A Landau-level droplet of seven spin-polarized fermions at L = 40 with Coulomb repulsion: bounds from smaller clusters

Seven spin-polarized fermions in the plane are restricted to one Landau level, with orbitals of angular momentum 0, 1, 2, … and total angular momentum L = 40, which leaves 300 states. A pair of relative angular momentum m (odd) has the energy V_m = (2m − 1)!!/(2m)!!, which is 1/r in the lowest level, scaled. Bound the least interaction energy E.

Bounds are rounded outwards (lower ones down, upper ones up), the certificate's constant down, and the first term of each S(x) up. Gaps come from the printed numbers.

The energy is Σ V_m n_m, where n_m ≥ 0 is the mean number of pairs with that m, so conditions on the n_m bound it from below. The m of the 21 pairs sum to 7/2 times the part of L that isn't in the centre of mass, so Σ m n_m ≤ 7·40/2 = 140, a mean m ≤ 20/3. The optimum, on the convex hull of V_m, is n₅ = 3.5 and n₇ = 17.5, with V₅ = 63/256 and V₇ = 429/2048, so E ≥ 3.5·(63/256) + 17.5·(429/2048) → 4.52.

The guiding-centre structure factor at wave number √x is a mean square. Averaged over directions, that says S(x) = 3.5 exp(x/2) + Σ n_m L_m(x) ≥ 0, with Laguerre's L_m. With the first term rounded up, that optimum has S(0.5) ≈ 4.5 + 3.5·(−0.446) + 17.5·(−0.518) ≈ −6.1. Imposing it at 19 points up to x = 5 gives 5.18, at n₃ ≈ 10.19, n₅ ≈ 3.17, n₁₁ ≈ 2.87 and n₁₃ ≈ 4.77 (rounded afterwards). The rounded certificate is V_m ≥ 0.3832 − 0.0167 m + 0.0891 L_m(0.5) + 0.0263 L_m(0.6) for m = 1, 3, …, 39, so E ≥ 21·0.3832 − 0.0167·140 − 0.0891·4.5 − 0.0263·4.73 ≥ 5.18.

Clusters give another bound. Let e_k(M) be the least energy of k particles with angular momentum M. Any k of the seven have the same energy per pair as the whole, and a mean internal M ≤ 40(k − 1)/6, so the lower convex hull of e_k over all M ≤ 40 bounds that energy. Only M near the mean are listed, but the hull also takes in the others, bounded by diagonalization or by the hull for k − 1.
k = 3, mean M ≤ 40/3: for M = 9 to 18, e₃ ≥ 0.8085, 0.8085, 0.7785, 0.6986, 0.6986, 0.6823, 0.6234, 0.6234, 0.6117, 0.5682. The hull rests on M = 12 and 15, so E ≥ (21/3)·[(5/9)·0.6986 + (4/9)·0.6234] ≥ 4.65.
k = 4, mean M ≤ 20: for M = 15 to 25, e₄ ≥ 1.6933, 1.6519, 1.6131, 1.4733, 1.4733, 1.4423, 1.4038, 1.3289, 1.3289, 1.305, 1.2838. The hull rests on M = 18 and 22, so E ≥ (21/6)·[(1/2)·1.4733 + (1/2)·1.3289] ≥ 4.90.
k = 5, mean M ≤ 80/3: for M = 22 to 31, e₅ ≥ 2.7417, 2.7221, 2.6774, 2.5357, 2.5227, 2.4924, 2.4533, 2.4124, 2.2875, 2.2875. The hull rests on M = 25 and 30, so E ≥ (21/10)·[(2/3)·2.5357 + (1/3)·2.2875] ≥ 5.15.
k = 6, mean M ≤ 100/3: for M = 29 to 38, e₆ ≥ 4.1642, 4.0251, 4.02, 3.9824, 3.8574, 3.8388, 3.7117, 3.7077, 3.6774, 3.6289. The hull rests on M = 30 and 35, so E ≥ (21/15)·[(1/3)·4.0251 + (2/3)·3.7117] ≥ 5.34.

From above, the best single configuration, in the orbitals 1, 4, 5, 6, 7, 8, 9, has n₁, n₃, …, n₁₅ ≈ 4.31, 3.12, 3.18, 2.83, 2.28, 2.20, 1.75, 0.96 and, from all its unrounded n_m, E ≤ 5.76. Diagonalization gives 2.46, 6.15, 3.35, 1.96, 1.99, 1.96, 1.52, 0.95 and E ≤ 5.55, with one unit of L in the centre of mass.
bound | largest matrix | E ≥ | gap/5.55 | time
pairs | 1 | 4.52 | 19% | –
pairs and S(x) | 1 | 5.18 | 6.7% | 10 ms
k = 3 | 27 | 4.65 | 16% | 10 ms
k = 4 | 136 | 4.90 | 12% | 50 ms
k = 5 | 674 | 5.15 | 7.2% | 0.5 s
k = 6 | 612 | 5.34 | 3.8% | 0.3 s

For L = 37 to 42, the best of these methods, rerun at each L, put E in [5.56, 5.81], [5.48, 5.68], [5.41, 5.55], [5.34, 5.55], [5.26, 5.46], [5.19, 5.41].